Ground-state bootstrap of a soft mode with three components

On the whole of ℝ³, with ħ = 1, H = ½(p_x² + p_y² + p_z²) + V and
  V = −2(x² + y² + z²) + (x² + y² + z²)² + (x²y² + x²z² + y²z²) − 0.5x.
Bound the ground energy E₀ on both sides.

Bounds, including derived ones, are rounded outwards (lower ones down, upper ones up). Widths, growth factors and percentages come from the printed numbers, and keep two significant digits.

Expanded, V = x⁴ + 3x²y² + 3x²z² + y⁴ + 3y²z² + z⁴ − 2x² − 2y² − 2z² − 0.5x. The ground state is invariant under z → −z, y → −y and (y, z) → (z, y). The partial derivatives of V are
  V_x = 4x³ + 6xy² + 6xz² − 4x − 0.5
  V_y = 6x²y + 4y³ + 6yz² − 4y
  V_z = 6x²z + 6y²z + 4z³ − 4z
Stationarity, ⟨[H, O]⟩ = 0, gives
  O = xp_x: ⟨p_x²⟩ = 4⟨x⁴⟩ + 6⟨x²y²⟩ + 6⟨x²z²⟩ − 4⟨x²⟩ − 0.5⟨x⟩
  O = yp_y: ⟨p_y²⟩ = 6⟨x²y²⟩ + 4⟨y⁴⟩ + 6⟨y²z²⟩ − 4⟨y²⟩
  O = p_x: 4⟨x³⟩ + 6⟨xy²⟩ + 6⟨xz²⟩ − 4⟨x⟩ − 0.5 = 0
So E₀ = ⟨ε⟩, with ε = 3x⁴ + 9x²y² + 9x²z² + 3y⁴ + 9y²z² + 3z⁴ − 4x² − 4y² − 4z² − 0.75x.

Every state has ⟨O†O⟩ ≥ 0, and the ground state also has ⟨O†[H, O]⟩ ≥ 0, as O cannot lower its energy. For O = ∂_x + W, with a polynomial W, these are ⟨P⟩ ≥ 0 and ⟨N⟩ ≥ 0, where
  P = xV_x + W² − W_x, N = ½V_xx − 2WV_x + 0.5|∇W|², and likewise in the other variables.

From below:
  O = ∂_x − 0.4 + 1.1x + 0.3x² + 0.3y² + 0.3z²: P₁ = 4.09x⁴ + 6.18x²y² + 6.18x²z² + 0.09y⁴ + 0.18y²z² + 0.09z⁴ + 0.66x³ + 0.66xy² + 0.66xz² − 3.03x² − 0.24y² − 0.24z² − 1.98x − 0.94
  O = ∂_y + 1.1y + 0.1xy: P₂ = 6.01x²y² + 4y⁴ + 6y²z² + 0.22xy² − 2.79y² − 0.1x − 1.1
  O = ∂_z + 1.1z + 0.1xz: P₃ = 6.01x²z² + 6y²z² + 4z⁴ + 0.22xz² − 2.79z² − 0.1x − 1.1
  ε − 0.5P₁ − 0.5P₂ − 0.5P₃ = 0.955x⁴ + 2.905x²y² + 2.905x²z² + 0.955y⁴ + 2.91y²z² + 0.955z⁴ − 0.33x³ − 0.44xy² − 0.44xz² − 2.485x² − 2.485y² − 2.485z² + 0.34x + 1.57
This equals −0.23 + 1.08y²z² + Σ vᵀGv, where the positive pivots of G's Gaussian elimination show that it is a sum of squares:
  v = (z², y², x², x, 1), G = [0.955, 0.915, 0.9175, −0.1239, −1.27335; 0.915, 0.955, 0.9175, −0.1239, −1.27335; 0.9175, 0.9175, 0.955, −0.165, −1.28; −0.1239, −0.1239, −0.165, 0.075, 0.17; −1.27335, −1.27335, −1.28, 0.17, 1.8], pivots ≈ 0.96, 0.078, 0.055, 0.024, 0.027
  v = (xy, y), G = [1.07, −0.0961; −0.0961, 0.0617], pivots ≈ 1.1, 0.053
  v = (xz, z), G = [1.07, −0.0961; −0.0961, 0.0617], pivots ≈ 1.1, 0.053
Hence E₀ ≥ −0.23.

From above:
  O = ∂_x + 3.2x: N₄ = −25.6x⁴ − 38.4x²y² − 38.4x²z² + 31.6x² + 3y² + 3z² + 3.2x + 3.12
  O = ∂_y + 2.6y: N₅ = −31.2x²y² − 20.8y⁴ − 31.2y²z² + 3x² + 26.8y² + 3z² + 1.38
  O = ∂_z + 2.6z: N₆ = −31.2x²z² − 31.2y²z² − 20.8z⁴ + 3x² + 3y² + 26.8z² + 1.38
  −ε − 0.13N₄ − 0.16N₅ − 0.16N₆ − 0.1V_x = 0.328x⁴ + 0.984x²y² + 0.984x²z² + 0.328y⁴ + 0.984y²z² + 0.328z⁴ − 0.4x³ − 0.6xy² − 0.6xz² − 1.068x² − 1.158y² − 1.158z² + 0.734x − 0.7972
This equals −1.92 + 0.33y²z² + Σ vᵀGv:
  v = (z², y², x², x, 1), G = [0.328, 0.327, 0.327, −0.201, −0.5965; 0.327, 0.328, 0.327, −0.201, −0.5965; 0.327, 0.327, 0.328, −0.2, −0.6; −0.201, −0.201, −0.2, 0.132, 0.367; −0.5965, −0.5965, −0.6, 0.367, 1.1228], pivots ≈ 0.33, 0.0020, 0.0015, 0.0083, 0.022
  v = (xy, y), G = [0.33, −0.099; −0.099, 0.035], pivots ≈ 0.33, 0.0053
  v = (xz, z), G = [0.33, −0.099; −0.099, 0.035], pivots ≈ 0.33, 0.0053
Hence E₀ ≤ 1.92.

Give weight 1 to x, y and z and weight 2 to each momentum. Both conditions, for all O up to a total weight, and stationarity, for products of two such O, form a semidefinite program in the moments. Its least and greatest ⟨H⟩ bound E₀, and its duals are checked exactly. The width between the bounds is relative to the zero-point energy, E₀ − min V ≈ 2.41.

constraints | free moments | lower | upper | width | seconds
⟨V⟩ with position moments only | 9 | −1.5148 | none | — | 0.02
weight 2, without ⟨O†[H, O]⟩ ≥ 0 | 8 | −0.07 | none | — | 0.03
weight 2 (13 operators) | 11 | −0.07 | 1.79 | 0.77 | 0.04
weight 3 (32 operators) | 28 | 0.877 | 1.15 | 0.11 | 0.1
weight 4 (71 operators) | 52 | 0.89877 | 0.9078 | 0.0037 | 0.5
weight 5 (140 operators) | 97 | 0.8990091 | 0.899036 | 1.1×10⁻⁵ | 2
weight 6 (259 operators) | 158 | 0.89901019 | 0.89901048 | 1.2×10⁻⁷ | 32

Trial states give E₀ ≤ 0.972 (Hartree product) and E₀ ≤ 0.89901021 (24 oscillator states a variable). The bootstrap's upper bound passes the first at weight 4.

With constraints left out at weight 4, each bound's distance from the opposite end of the best interval, [0.89901019, 0.89901021], grows by the factor in brackets:

restriction | lower | upper
momenta appear in no product | 0.852 (×200) | 1.76 (×98)
no product of two momenta | 0.8975 (×6.3) | 0.911 (×1.4)
no O above weight 2 mixes variables | 0.50 (×1700) | 1.54 (×73)
no O above weight 2 mixes three variables | 0.89874 (×1.1) | 0.919 (×2.3)
⟨O†O⟩ only without momenta | 0.16 (×3100) | 1.22 (×37)

The same constraints bound other means. The further columns are uncertified.

mean of | certified at weight 4 | a loose optimum at weight 2, without ⟨O†[H, O]⟩ ≥ 0 | Hartree product state
x | [0.1985, 0.2054] | 0.077 | 0.18
x² | [0.3446, 0.3497] | 0.44 | 0.33
y² | [0.3090, 0.3129] | 0.44 | 0.30
x²y² | [0.0901, 0.0918] | 0.0026 | 0.097
y²z² | [0.0817, 0.0843] | 0 within 10⁻⁴ | 0.088
x⁴ | [0.3157, 0.3226] | 0.59 | 0.28
p_x² | [0.8758, 0.8839] | 0.58 | 0.88

O = y − 0.05xy − 0.11x²y − 0.07y³ − 0.11yz² has zero mean, ⟨O[H, O]⟩ ≤ 0.3746 and ⟨O²⟩ ≥ 0.2356, so E₁ − E₀ ≤ 1.590 (diagonalization gives 1.565). The variance of x is at least 0.302, so the dipole sum rule makes its polarizability at least 4 × 0.302² ≥ 0.364. A Gaussian with variances 0.28, 0.29 and 0.29, centred at (0.17, 0, 0), gives E₀ ≤ 1.025, above the best upper bound by 5.2% of the zero-point energy.